Two qubits with Heisenberg exchange, and one mode with transverse coupling

With Pauli matrices X, Y, Z and an untruncated oscillator a, in units of a's quantum,
H = 0.5(Z₁ + Z₂) + X₁X₂ + Y₁Y₂ + Z₁Z₂ + a†a + 0.6X₂(a + a†).
Bound the ground energy E from below, by sums of squares and by constraints on the ground state's moments.

Bounds are rounded outwards (lower ones down, upper ones up). Gaps and percentages come from the printed numbers, unless stated otherwise.

H is real and commutes with Z₁Z₂(−1)^(a†a). A Ritz state with up to 6 quanta gives E ≤ −3.08003252, which is S ≈ 0.0800 below the uncoupled level at −3.000. Dropping the square A†A with A = 0.6X₂ + a leaves −0.36 + 0.5(Z₁ + Z₂) + X₁X₂ + Y₁Y₂ + Z₁Z₂, so E ≥ −3.3600, a gap of 3.5 S.

Any other squares A†A may be dropped too, if what remains acts on the qubits alone. Letting A combine a, a† and qubit operators of the same symmetry gives −3.0825, closing 99% of that gap. Further terms in A, the best pair first, with the runners-up in brackets:
Z₁Z₂a and Z₁Z₂a†: −3.08017, 99.95% closed (in their place, the pair with Y₁Y₂a would reach about −3.08018 and that with Z₂a −3.08154).

Pruned and rounded, such a certificate is H = R + Σ Qᵢⱼvᵢ†vⱼ, with Q positive semidefinite and given by its lower triangle:
v = (X₂, iY₁Z₂, iZ₁Y₂, a, a†),
Q = [0.994; 0.95, 0.927; 0.013, 0.012, 0.001; 0.367, 0.235, 0.003, 0.935; 0.233, 0.235, 0.003, 0, 0.065].
Expanding reproduces H's terms with oscillators, here up to adjoints:
X₂a: 0.367 + 0.233 = 0.6
a†a: 0.935 + 0.065 = 1
iY₁Z₂a: −0.235 + 0.235 = 0
iZ₁Y₂a: −0.003 + 0.003 = 0
What remains is R = −1.987 + 0.5(Z₁ + Z₂) + 0.976X₁X₂ − 0.9Y₁Y₂ + 1.026Z₁Z₂, whose lowest eigenvalue gives E ≥ −3.089. This short version closes 97% of the first gap.

Allowing every A that is linear in the oscillator is the same as minimizing ⟨H⟩ over moments of degree 2 with all ⟨A†A⟩ ≥ 0, and gives −3.080080. An eigenstate also has ⟨[H, O]⟩ = 0, which that optimum violates. Of the most violated cases, these four gain most, with shares from unrounded bounds:
[H, Z₁a²] = −1.2Z₁X₂a − 2Z₁a² + 2i(X₁Y₂a² − Y₁X₂a²) has the mean −0.033. Imposed alone, it closes 87% of what is left.
[H, iY₁X₂a²] = −1.2iY₁a − 2(Z₁a² − Z₂a²) + X₁X₂a² − Y₁Y₂a² − 2iY₁X₂a² has the mean −0.028. Imposed alone, it closes 84% of what is left.
[H, iY₁X₂a†a] = 0.6i(Y₁a − Y₁a†) − 2(Z₁a†a − Z₂a†a) + X₁X₂a†a − Y₁Y₂a†a has the mean −0.0053. Imposed alone, it closes 78% of what is left.
[H, X₁Z₂a] = −0.6iX₁Y₂ + 2i(Y₁a − Y₂a) − X₁Z₂a + iY₁Z₂a − 1.2i(X₁Y₂a² + X₁Y₂a†a) has the mean 0.0044. Imposed alone, it closes 9.2% of what is left.
A ground state has ⟨O†[H, O]⟩ ≥ 0 as well, since O cannot lower its energy. One case limits the fourth moment:
O = a²: ⟨1.2X₂a†²a + 2a†²a²⟩ ≤ 0.

In the table O runs over the products whose commutator fits the degree, and ⟨Oᵢ†[H, Oⱼ]⟩ is a positive matrix.
constraints | moments | lower bound | gap/S | time
degree 2: squares | 27 | −3.080080 | 5.9e-4 | 10 ms
and [H, O] | 27 | −3.08003270 | 2.3e-6 | 20 ms
and O†[H, O] | 27 | −3.08003254* | 2.5e-7 | 40 ms
degree 4: squares alone | 65 | −3.080080 | 5.9e-4 | 30 ms
and O†[H, O] for O = a² | 65 | −3.08003260 | 1.0e-6 | 30 ms
and [H, O] | 65 | −3.08003254* | 2.5e-7 | 30 ms
and O†[H, O] | 65 | −3.08003254* | 2.5e-7 | 70 ms
*Proved, but the solver was too inaccurate to tell whether these constraints give more.
Squares of degree 4 alone gain nothing, as their quartic terms cannot cancel. The solver's residuals are bounded with the ground state's ‖aᵏψ‖ ≤ 0.6ᵏ, which follows from taking those powers for O. Maximizing ⟨H⟩ under the last row's constraints gives E ≤ −3.0800325 with no trial state.

With ⟨H⟩ held below the Ritz bound, the sixth row encloses these moments of the equal mixture of ground states:
moment | first row's optimum (uncertified) | proved
⟨Z₁⟩ | −0.015 | [−0.0156, −0.0155]
⟨Z₂⟩ | 0.001 | [0.0011, 0.0012]
⟨X₁X₂⟩ | −0.999 | [−0.9985, −0.9984]
⟨Y₁Y₂⟩ | −0.965 | [−0.9650, −0.9649]
⟨Z₁Z₂⟩ | −0.963 | [−0.9636, −0.9635]
⟨X₂a⟩ | −0.143 | [−0.1427, −0.1426]
⟨a²⟩ | 0.086 | [0.0856, 0.0857]
⟨a†a⟩ | 0.026 | [0.0253, 0.0254]